Gap of a frustration-free condensate with 3 modes

N bosons with annihilators a, b, c have the Hamiltonian H/N, where H = B₁†B₁ + B₂†B₂ + B₃†B₃ + B₄†B₄ and
B₁ = a² − b²
B₂ = a² − bc
B₃ = ab − ac
B₄ = bc − c²
Bound the least nonzero level Δ as N → ∞.

All bounds are rounded outwards (lower ones down, upper ones up). The percentage width comes from the printed bounds.

H is a sum of positive terms hᵢⱼ, one for each pair of particles. On monomials in the creation operators it acts by differentiation, and is an integer matrix. Two particles: H = [[4,−2,−1,0], [−2,2,0,0], [−2,0,2,−2], [0,0,−1,2]] on a²,b²,bc,c²; H = [[1,−1], [−1,1]] on ab,ac. So a pair term has norm at most 5.71.

Upper bounds. A condensate φ on which every B vanishes has zero energy. Move one boson to an eigenvector of the weighted sum of ∇B∇Bᵀ/|φ|². That state is an eigenstate of H/N up to an error of order 1/√N, so each nonzero eigenvalue x is at least Δ. For example, by amplitudes a:b:c,
1:1:1 has [[8,−6,−2], [−6,7,−1], [−2,−1,3]]/3, x(3x² − 18x + 20) = 0, so Δ ≤ (9 − √21)/3 ≤ 1.47248.

Lower bounds. H² sums products of pair terms that coincide (≥ 0), share one particle (T) or are disjoint (R ≥ 0). If T + tR ≥ κH for n particles and some fixed t, averaging over the n-subsets of N particles gives T + tR(n − 3)/(N − 3) ≥ κH(N − 2)/(n − 2). For large N the left side is at most H², so Δ ≥ κ/(n − 2). For n = 3, κ is the least generalized eigenvalue away from the zero mode. On the classes of connected states on which H acts:
a³,ab²,abc,ac²: H = [[12,−2,−1,0], [−6,4,−1,0], [−6,−2,4,−4], [0,0,−2,4]], T = [[96,−18,−8,2], [−54,18,−2,4], [−48,−4,20,−20], [6,4,−10,14]], 6κ³ − 85κ² + 336κ − 332 = 0, κ = 1.4918
a²b,a²c,b³,b²c,bc²,c³: H = [[6,−2,−6,−2,0,0], [−2,6,0,−2,−2,0], [−2,0,6,0,0,0], [−2,−2,0,6,−2,0], [0,−2,0,−2,6,−6], [0,0,0,0,−2,6]], T = [[30,−16,−36,−8,6,0], [−16,22,12,−4,−8,6], [−12,4,24,0,0,0], [−8,−4,0,24,−16,12], [6,−8,0,−16,34,−48], [0,2,0,4,−16,30]], 8κ⁵ − 151κ⁴ + 1049κ³ − 3274κ² + 4412κ − 1824 = 0, κ = 0.71297
So Δ ≥ 0.712.
For n = 4, t = 1, κ is the least generalized eigenvalue away from the zero mode. On the classes of connected states on which H acts:
the 9 states connected to a⁴: κ = 2.062
a³b,a³c,ab³,ab²c,abc²,ac³: H = [[15,−3,−6,−2,0,0], [−3,15,0,−2,−2,0], [−6,0,9,−1,0,0], [−6,−6,−3,9,−4,0], [0,−6,0,−4,9,−9], [0,0,0,0,−3,9]], T + R = [[210,−72,−102,−24,12,0], [−72,186,24,−22,−28,12], [−102,24,90,−8,4,0], [−72,−66,−24,94,−52,36], [36,−84,12,−52,108,−132], [0,12,0,12,−44,84]], 201κ⁵ − 9886κ⁴ + 184420κ³ − 1607296κ² + 6377920κ − 8750592 = 0, κ = 2.820
So Δ ≥ 1.03.

Lower bounds on Δ as n grows. Knabe's version uses only the n-particle gap ε and the pair term's norm, and the other columns are κ/(n − 2):
n | largest matrix | gap ε of H ≥ | Knabe (ε − 5.71)/(n − 2) | t = 0 | t = 1 | t = 100 | seconds
3 | 6 | 2.535 | none | 0.712 | 0.712 | 0.712 | 0.02
4 | 9 | 4.027 | none | 0.906 | 1.03 | 1.385 | 0.02
5 | 12 | 5.564 | none | 1.02 | 1.20 | 1.444 | 0.03
7 | 20 | 8.631 | 0.5842 | 1.16 | 1.35 | 1.4677 | 0.03
10 | 36 | 13.1 | 0.923 | 1.26 | 1.412 | 1.4711 | 0.04
15 | 72 | 20.47 | 1.13 | 1.33 | 1.437 | 1.47175 | 0.06
25 | 182 | 35.2 | 1.28 | 1.37 | 1.452 | 1.47208 | 0.2

So 1.47208 ≤ Δ ≤ 1.47248, a width of 0.027% of the upper bound. A worst state (uncertified) at n = 25, t = 100 has mean composition 32:33:35%, against 33:33:33% (100% in all before rounding) for the best condensate above.